Beyond T2 with three-electron density matrices: chloroallene (H₂CCCHCl), (6e, 6o)

The model geometry is Cs, with these bond lengths in Å: C1–C2 1.29; C2–C3 1.29; C3–Cl 1.75; C1–H1, C1–H2 1.08; C3–H3 1.07. Angles: C1–C2–C3 180°, Cl–C3–C2 122°, H1–C1–C2 122°, H3–C3–C2 125°. Dihedrals: H1–C1–C3–Cl −90°, H3–C3–C1–H1 90°. H is the Coulomb Hamiltonian of 6 electrons in the 6 natural orbitals of a ¹A′ CASSCF/cc-pVDZ solution, with 16 inner orbitals (13 a′, 3 a″) kept full. This finite model is defined by its integrals in double precision, and its lower bounds say nothing about the continuum.

Orbitals (Cs labels; main atomic weights):
1 (a′): σ(C1–C2); C1 2p 39%, C2 2p 27%, C2 2s 22%
2 (a′): π(C1–C2); C1 2p 51%, C2 2p 48%
3 (a″): π(C2–C3); C3 2p 52%, C2 2p 46%
4 (a″): π*(C2–C3); C2 2p 50%, C3 2p 45%
5 (a′): π*(C1–C2); C1 2p 49%, C2 2p 48%
6 (a′): σ*(C1–C2); C2 2s 35%, C1 2p 25%, C1 2s 24%

The determinant Φ with occupations |222000⟩ lies at −574.7865 hartree. E is H's lowest singlet eigenvalue, in millihartree (mEh) from there, and −E will be called the correlation energy. How much of the gap that the two-electron conditions leave do the four three-electron conditions close, and which of them matter?

Energy bounds are rounded outwards (lower ones down, upper ones up). The gaps and percentages that follow come from the printed numbers.

⟨H⟩ is linear in the one- and two-electron density matrices (the moments), so its minimum under conditions that every state obeys is a lower bound, here certified in interval arithmetic. The minimizing moments are called the optimum. With annihilators a, occupations n = a†a and their total N, ⟨B†B⟩ ≥ 0 for any linear combination B of monomials aa (D), a†a† (Q) or a†a (G). For aaa (T1) or a†aa (T2), the three-electron terms cancel in ⟨B†B + BB†⟩ ≥ 0. The moments are spin-invariant, and obey the sum rules ⟨X(N − 6)⟩ = ⟨XS_z⟩ = 0 for X = 1 or a†a.

Full CI (95 ¹A′ functions) gives a state Ψ with the leading weights |222000⟩ 0.924, |220200⟩ 0.033, |202020⟩ 0.026, |112011⟩ 0.0087, |022002⟩ 0.0025, |211110⟩ 0.0018. Ψ proves E ≤ −81.2862 and is numerically exact, so a lower bound's gap to that is its own slack. With two-electron moments alone:
conditions | E ≥ | gap | gap over −E | seconds
DQG | −86.76 | 5.4738 | 6.7% | 0.2
DQG+T1 | −82.333 | 1.0468 | 1.3% | 0.3
DQG+T1+T2 | −81.4093 | 0.1231 | 0.15% | 1.1

T1 and T2 each ask only that a sum of two squares be positive. With three-electron moments as further unknowns, each square can be held positive alone: ⟨B†B⟩ ≥ 0 for B of type aaa (D3) and a†a†a† (Q3), which add up to T1, and a†aa (E3) and a†a†a (F3), which add up to T2. The sum rules, now also with X = a†a†aa, tie the 20 electron triples to the 15 pairs. The unknowns grow from 204 to 1,579, and the new conditions are matrices of these sizes, by spatial symmetry.
operators | a′ | a″
D3, Q3, spin 1/2 | 36 | 34
D3, Q3, spin 3/2 | 8 | 12
E3, F3, spin 1/2 | 112 | 104
E3, F3, spin 3/2 | 44 | 46

Each line below adds some of them to DQG+T1+T2. An eigenvalue is the least value of a condition's mean square over B with coefficients of norm 1, and the last column has those below −10⁻⁵ of the conditions left out, at the optimum found. That optimum is uncertified. Its three-electron moments do not enter ⟨H⟩ and need not be unique, so one violated inequality can sometimes be mended at no cost, even where the whole condition cannot.
added | E ≥ | gap over −E | share of the DQG+T1+T2 gap closed | seconds | eigenvalues
D3 and Q3 | −81.4084 | 0.15% | 0.7% | 8.2 | E3 −0.0014, F3 −0.0016
E3 | −81.2974 | 0.014% | 91% | 6.9 | Q3 −0.00031, F3 −0.00041
F3 | −81.2989 | 0.016% | 90% | 9.0 | D3 −0.00031, E3 −0.00039
E3 and F3 | −81.2883 | 0.0026% | 98% | 11 | –
all four | −81.2882 | 0.0025% | 98% | 13 | –

With D3 and Q3, the optimum violates F3, for example on orbitals 2 [π(C1–C2)], 3 [π(C2–C3)] and 4 [π*(C2–C3)]. Take B₁ = a†₂↑a†₄↓a₃↓ and B₂ = a†₂↑a†₃↑a₄↑.
rounded mean of | Ψ | optimum
B₁†B₁ = (1−n₂↑)n₃↓(1−n₄↓) = n₃↓ − n₂↑n₃↓ − n₃↓n₄↓ + n₂↑n₃↓n₄↓ | 0.03106 | 0.03121
B₂†B₂ = (1−n₂↑)(1−n₃↑)n₄↑ | 0.00118 | 0.00096
B₁†B₂ = (1−n₂↑)a†₃↑a†₃↓a₄↓a₄↑ | −0.00598 | −0.00584
In the last column the cross term's size exceeds the Cauchy–Schwarz limit √(0.03121×0.00096) = 0.00547. For B = B₁ + 5B₂, ⟨B†B⟩ = 0.03121 + 25×0.00096 − 10×0.00584 = −0.00319, against 0.00076 in Ψ. T2 lets this pass, because the optimum's ⟨BB†⟩ is about 22, which makes up for it. Imposing this 2×2 block alone gains next to nothing.

With E3, the optimum violates F3, for example on orbitals 1 [σ(C1–C2)], 2 [π(C1–C2)], 3 [π(C2–C3)], 4 [π*(C2–C3)] and 5 [π*(C1–C2)]. Take B₁ = a†₄↑a†₄↓a₂↓, B₂ = a†₃↑a†₃↓a₂↓ and B₃ = a†₁↑a†₁↓a₅↓.
rounded mean of | Ψ | optimum
B₁†B₁ = n₂↓(1−n₄↑)(1−n₄↓) = n₂↓ − n₂↓n₄↑ − n₂↓n₄↓ + n₂↓n₄↑n₄↓ | 0.93124 | 0.93121
B₂†B₂ = n₂↓(1−n₃↑)(1−n₃↓) | 0.03327 | 0.03326
B₃†B₃ = (1−n₁↑)(1−n₁↓)n₅↓ | 0.00042 | 0.00044
B₁†B₂ = n₂↓a†₃↑a†₃↓a₄↓a₄↑ | −0.17589 | −0.17592
B₁†B₃ = a†₂↓a₄↓a₄↑a†₁↑a†₁↓a₅↓ = a†₁↑a†₁↓a†₂↓a₅↓a₄↓a₄↑ | 0.00149 | 0.00156
B₂†B₃ = a†₂↓a₃↓a₃↑a†₁↑a†₁↓a₅↓ = a†₁↑a†₁↓a†₂↓a₅↓a₃↓a₃↑ | −0.00028 | −0.00005
For B = 3B₁ + 16B₂ − 7B₃, the last column gives ⟨B†B⟩ = 9×0.93121 + 256×0.03326 + 49×0.00044 − 96×0.17592 − 42×0.00156 + 224×0.00005 = −0.02563, against 0.03356 in Ψ. T2 lets this pass, because the optimum's ⟨BB†⟩ is about 54, which makes up for it. Imposing this 3×3 block alone gains next to nothing.

With F3, the optimum violates E3, for example on orbitals 2 [π(C1–C2)], 3 [π(C2–C3)], 4 [π*(C2–C3)] and 6 [σ*(C1–C2)]. Take B₁ = a†₂↓a₃↓a₃↑, B₂ = a†₂↓a₄↓a₄↑ and B₃ = a†₂↓a₆↓a₆↑.
rounded mean of | Ψ | optimum
B₁†B₁ = (1−n₂↓)n₃↑n₃↓ = n₃↑n₃↓ − n₂↓n₃↑n₃↓ | 0.03107 | 0.03108
B₂†B₂ = (1−n₂↓)n₄↑n₄↓ | 0.00118 | 0.00118
B₃†B₃ = (1−n₂↓)n₆↑n₆↓ | 0.00057 | 0.00059
B₁†B₂ = (1−n₂↓)a†₃↑a†₃↓a₄↓a₄↑ | −0.00598 | −0.00594
B₁†B₃ = (1−n₂↓)a†₃↑a†₃↓a₆↓a₆↑ | −0.00015 | −0.00013
B₂†B₃ = (1−n₂↓)a†₄↑a†₄↓a₆↓a₆↑ | 0.00014 | 0.00030
For B = B₁ + 5B₂ − 2B₃, the last column gives ⟨B†B⟩ = 0.03108 + 25×0.00118 + 4×0.00059 − 10×0.00594 + 4×0.00013 − 20×0.00030 = −0.00194, against 0.00085 in Ψ. T2 lets this pass, because the optimum's ⟨BB†⟩ is about 25, which makes up for it. Imposing this 3×3 block alone gains next to nothing.

The optima can be compared with Ψ. In this selection, n with no arrow counts both spins, and S is an orbital's spin.
rounded mean of | Ψ | all four | DQG+T1+T2 | DQG
n₁ | 1.983 | 1.983 | 1.983 | 1.981
n₂ | 1.934 | 1.934 | 1.934 | 1.928
n₃ | 1.928 | 1.928 | 1.928 | 1.922
n₄ | 0.072 | 0.072 | 0.073 | 0.078
n₅ | 0.066 | 0.066 | 0.066 | 0.072
n₆ | 0.017 | 0.017 | 0.017 | 0.019
a†₄↑a†₄↓a₃↓a₃↑ | −0.182 | −0.182 | −0.182 | −0.187
a†₅↑a†₅↓a₂↓a₂↑ | −0.162 | −0.162 | −0.162 | −0.164
a†₆↑a†₆↓a₁↓a₁↑ | −0.053 | −0.053 | −0.053 | −0.058
S₁·S₆ | −0.005 | −0.005 | −0.005 | −0.005
S₂·S₅ | −0.005 | −0.005 | −0.004 | −0.004

So −81.2882 ≤ E ≤ −81.2862. The three-electron conditions divide the gap by about 0.1231/0.0020 = 62, for 12 times the run time.